A local energy with a node for a linear-plus-quartic potential on the half-line

(a) A particle on the half-line x > 0, with ψ(0) = 0, has H = −d²/dx² + V with V = x⁴ + x (ħ²/2m = 1). E₀ < E₁ < … are its levels. Bound the excited level E₁.
(b) As in (a), with V = x⁴ + 9x.

Bounds are rounded outwards (lower ones down, upper ones up). Gaps and percentages come from the rounded numbers as printed.

(a) Writing ψ = xf(x) makes f a radial function in 3 dimensions, with ∇²f = f″ + 2f′/x and weight x².

Let ξ = P exp(−∫W dx) have one node in x > 0. States that vanish at ξ's node form a subspace of codimension one, on which Barta's argument works on each side, so E₁ ≥ inf U with U = Hξ/ξ = V + div W − W² + (2WP′ − ∇²P)/P and div W = W′ + 2W/x. W is chosen to cancel the pole, and primes mean d/dx.

Take P = x − 3/4 and W = 16x/9. Then
  2WP′ − ∇²P = 32x/9 − 2/x = (32/9 + 8/(3x))(x − 3/4)
  V + div W − W² = x⁴ − 256x²/81 + x + 16/3
  U = x⁴ − 256x²/81 + x + 80/9 + 8/(3x)
  x(U − 19/2) = x⁵ − 256x³/81 + x² − 11x/18 + 8/3 = (x − 4/3)²(x³ + 165x²/64 + 61x/32 + 3/2) + 17x⁴/192 + 79x³/2592 ≥ 0
so E₁ ≥ 19/2 = 9.5.

Take P = x − 9/10 and W = 12x/5 − 236/225. Then
  2WP′ − ∇²P = 24x/5 − 472/225 − 2/x = (24/5 + 20/(9x))(x − 9/10)
  V + div W − W² = x⁴ − 144x²/25 + 2263x/375 + 308804/50625 − 472/(225x)
  U = x⁴ − 144x²/25 + 2263x/375 + 551804/50625 + 28/(225x)
  x(U − 71/6) = x⁵ − 144x³/25 + 2263x²/375 − 94517x/101250 + 28/225 = (x − 4/3)²[(x − 1/5)²(x + 7/4) + 79x²/60 + 7x/30] + 1163x²/13500 + 1183x/101250 ≥ 0
so E₁ ≥ 71/6 > 11.83.

Upper bound. The eigenvalues of H on any two-dimensional subspace, its Ritz values, lie above E₀ and E₁ in turn. Take φ = x² e^(−4x) and the orthogonal χ = (x − 7/8)φ. Matrix elements are taken as (g, Hh) = ∫(g′h′ + Vgh). Averaging over the normalized φ², ⟨xⁿ⁺¹⟩/⟨xⁿ⟩ = (n + 7)/8, so ⟨1/x²⟩ = 32/15, ⟨1/x⟩ = 4/3, ⟨x⟩ = 7/8, ⟨x²⟩ = 7/8, ⟨x³⟩ = 63/64, ⟨x⁴⟩ = 315/256, ⟨x⁵⟩ = 3465/2048 and ⟨x⁶⟩ = 10395/4096. Then
  (φ, Hφ) = ⟨x⁴ + x + 16 − 16/x + 4/x²⟩ = 315/256 + 7/8 + 16 − 64/3 + 128/15 = 6791/1280
  (φ, Hχ) = ⟨x⁵ − 7x⁴/8 + x² + 121x/8 − 34 + 20/x − 7/(2x²)⟩ = 3465/2048 − 2205/2048 + 7/8 + 847/64 − 34 + 80/3 − 112/15 = −193/2560
  (χ, Hχ) = ⟨x⁶ − 7x⁵/4 + 49x⁴/64 + x³ + 57x²/4 − 3279x/64 + 225/4 − 91/(4x) + 49/(16x²)⟩ = 10395/4096 − 24255/8192 + 15435/16384 + 63/64 + 399/32 − 22953/512 + 225/4 − 91/3 + 98/15 = 130429/81920
  ‖χ‖² = ⟨x² − 7x/4 + 49/64⟩ = 7/8 − 49/32 + 49/64 = 7/64
The Ritz values solve (E − 6791/1280)(E − 130429/8960) = 37249/716800, so E₀ ≤ 88983/8960 − √((20723/4480)² + 37249/716800) < 5.30 and E₁ ≤ 88983/8960 + √((20723/4480)² + 37249/716800) < 14.57.

So 11.83 ≤ E₁ ≤ 14.57, a gap of 34% of the spacing E₁ − E₀ (8.09). Numerically (uncertified) E₁ ≈ 12.756. On the same scale the lower bounds 9.50 and 11.83 miss it by 40% and 11%, and the upper by 22%.

(b) Take P = x − 2/3 and W = 9x/4. Then
  2WP′ − ∇²P = 9x/2 − 2/x = (9/2 + 3/x)(x − 2/3)
  V + div W − W² = x⁴ − 81x²/16 + 9x + 27/4
  U = x⁴ − 81x²/16 + 9x + 45/4 + 3/x
  x(U − 153/8) = x⁵ − 81x³/16 + 9x² − 63x/8 + 3 = (x − 1)²[(x − 1)²(x + 2) + 2x² + 15x/16 + 55/64] + (1/64)(x − 3)² ≥ 0
so E₁ ≥ 153/8 > 19.1.

Upper bound. Take φ = x^(3/2) e^(−4x) and the orthogonal χ = (x − 3/4)φ. Averaging over the normalized φ², ⟨xⁿ⁺¹⟩/⟨xⁿ⟩ = (n + 6)/8, so ⟨1/x²⟩ = 16/5, ⟨1/x⟩ = 8/5, ⟨x⟩ = 3/4, ⟨x²⟩ = 21/32, ⟨x³⟩ = 21/32, ⟨x⁴⟩ = 189/256, ⟨x⁵⟩ = 945/1024 and ⟨x⁶⟩ = 10395/8192. Then
  (φ, Hφ) = ⟨x⁴ + 9x + 16 − 12/x + 9/(4x²)⟩ = 189/256 + 27/4 + 16 − 96/5 + 36/5 = 2941/256
  (φ, Hχ) = ⟨x⁵ − 3x⁴/4 + 9x² + 37x/4 − 28 + 51/(4x) − 27/(16x²)⟩ = 945/1024 − 567/1024 + 189/32 + 111/16 − 28 + 102/5 − 27/5 = 109/512
  (χ, Hχ) = ⟨x⁶ − 3x⁵/2 + 9x⁴/16 + 9x³ + 5x²/2 − 623x/16 + 157/4 − 99/(8x) + 81/(64x²)⟩ = 10395/8192 − 2835/2048 + 1701/4096 + 189/32 + 105/64 − 1869/64 + 157/4 − 99/5 + 81/20 = 17561/8192
  ‖χ‖² = ⟨x² − 3x/2 + 9/16⟩ = 21/32 − 9/8 + 9/16 = 3/32
The Ritz values solve (E − 2941/256)(E − 17561/768) = 11881/24576, so E₀ ≤ 1649/96 − √((4369/768)² + 11881/24576) < 11.5 and E₁ ≤ 1649/96 + √((4369/768)² + 11881/24576) < 23.0.

So 19.1 ≤ E₁ ≤ 23.0, a gap of 37% of the spacing E₁ − E₀ (10.5). Numerically (uncertified) E₁ ≈ 21.28. On the same scale the lower bound misses it by 21%, and the upper by 16%.